The saturation field of the spin-½ Heisenberg zigzag ladder with unequal legs

Each cell n ∈ ℤ has spins aₙ and bₙ of length ½ (ħ = 1), and

H = H₀ − h Sᶻ_total, with H₀ = Σₙ [−aₙ·bₙ − bₙ·aₙ₊₁ + 0.5 aₙ·aₙ₊₁ + 0.75 bₙ·bₙ₊₁].

Bracket h_sat, the least h at which the polarized state is a ground state.

Bounds and percentage ranges are rounded outwards (lower ends down, upper ends up), sometimes with a tiny safety margin, but values after ≈ are rounded to the nearest. Excesses come from the printed numbers.

The polarized state has ⟨H₀⟩ = −2 × 1/4 + 0.5 × 1/4 + 0.75 × 1/4 = −0.1875 per cell. A magnon (one spin lowered by a step) of momentum k costs an eigenvalue of h + T, where the Hermitian matrix T has

T_aa = 0.5 + 0.5 cos k, T_bb = 0.25 + 0.75 cos k, T_ab = −0.5 (1 + e^(−ik)).

With u = cos k, det(h + T) = h² + 1.25uh + 0.75h + 0.375u² − 0.375. This is h(h + 2) at k = 0 and h(h − 0.5) at k = π. Over all k, the largest root in h occurs at k ≈ 0.828π. Below it a magnon lowers the energy, so h_sat ≥ h₁ = 9 − 6√2 ≈ 0.51472.

For each spin let ν = ½ − Sᶻ and β = S⁺. Then, summing the quadratic form over sites, H = const + β†(h + T)β + V, with

V = Σₙ [−ν(aₙ)ν(bₙ) − ν(bₙ)ν(aₙ₊₁) + 0.5 ν(aₙ)ν(aₙ₊₁) + 0.75 ν(bₙ)ν(bₙ₊₁)].

Magnons attract through ν(aₙ)ν(bₙ) and ν(bₙ)ν(aₙ₊₁), so h₁ might not suffice.

N magnons that change H₀ by E prove h_sat ≥ −E/N. On Bloch sums of the magnon pairs a₁b₁, a₁b₂, b₁a₂ and b₁a₃ with momentum 0, H₀ changes by [[−0.25, 0.625, 0.625, 0], [0.625, 0.75, 0, 0], [0.625, 0, −0.25, 0.625], [0, 0, 0.625, 0.75]], with lowest level at most −1.0875, so h_sat ≥ 0.5437, above h₁. Each row below limits the span from the first magnon to the last, in sites ordered a₁, b₁, a₂, …, which cramps the larger N.

N | greatest span | states | momentum | mean span | h_sat ≥ | above h₁?
2 | 48 | 96 | 0 | 1.4 | 0.5576 | yes
3 | 24 | 552 | 0.82π | 11.3 | 0.5405 | yes
4 | 16 | 1120 | 0 | 10.2 | 0.5496 | yes
5 | 12 | 990 | 0.96π | 9.6 | 0.4828 | no
6 | 12 | 1584 | 0 | 10.3 | 0.4617 | no

The two magnons favour a₁b₁ (43%), b₁a₂ (43%) and a₁b₂ (6.3%), with the rest spread over other configurations.

From above, H is the sum of the translates of

K = −(1/2) (a₁·b₁ + a₂·b₂) − b₁·a₂ + (1/2) a₁·a₂ + (3/4) b₁·b₂ − h[(1/2) (aᶻ₁ + aᶻ₂ + bᶻ₁ + bᶻ₂)],

whose polarized state lies below all its states with 1, 2, 3 and 4 magnons beyond h ≈ 0.742, 0.75000, 0.247 and 0.000, so h_sat ≤ 0.75001. Longer runs of sites, and added terms that cancel between translates, give these upper bounds:

best cluster tried of each length | equal shares | best terms added | excess over 0.5576 | time
a₁…b₂ | 0.75001 | 0.75001 | 35% | 0.05 s
b₁…b₃ | 0.732 | 0.633 | 14% | 0.06 s
a₁…b₃ | 0.762 | 0.632 | 13% | 0.08 s
b₁…b₄ | 0.760 | 0.588 | 5.5% | 0.1 s
a₁…b₄ | 0.759 | 0.588 | 5.5% | 0.3 s
b₁…b₅ | 0.734 | 0.570 | 2.2% | 3 s

So 0.5576 ≤ h_sat ≤ 0.570, which exceeds h₁ by 8.3 to 10.8%. The lower bound comes from the row with N = 2 and greatest span 48, and the upper from the row b₁…b₅, by separate certificates that are not printed.

With coupling g on bₙ·bₙ₊₁, and 2, 3 and 4 magnons kept within spans of only 32, 16 and 10 sites, which can understate or hide their binding:

g | h₁ | reached at | from 2 to 4 magnons | best upper bound on a₁…b₄
0.375 | 27 − 12√5 ≈ 0.1672 | k ≈ 0.628π | 0.2228 (N = 2) | 0.2385
1.125 | 1.25 | k = π | not needed | 1.2501
1.5 | 2 | k = π | not needed | 2.0001
2.25 | 3.5 | k = π | not needed | 3.5001
3 | 5 | k = π | not needed | 5.0001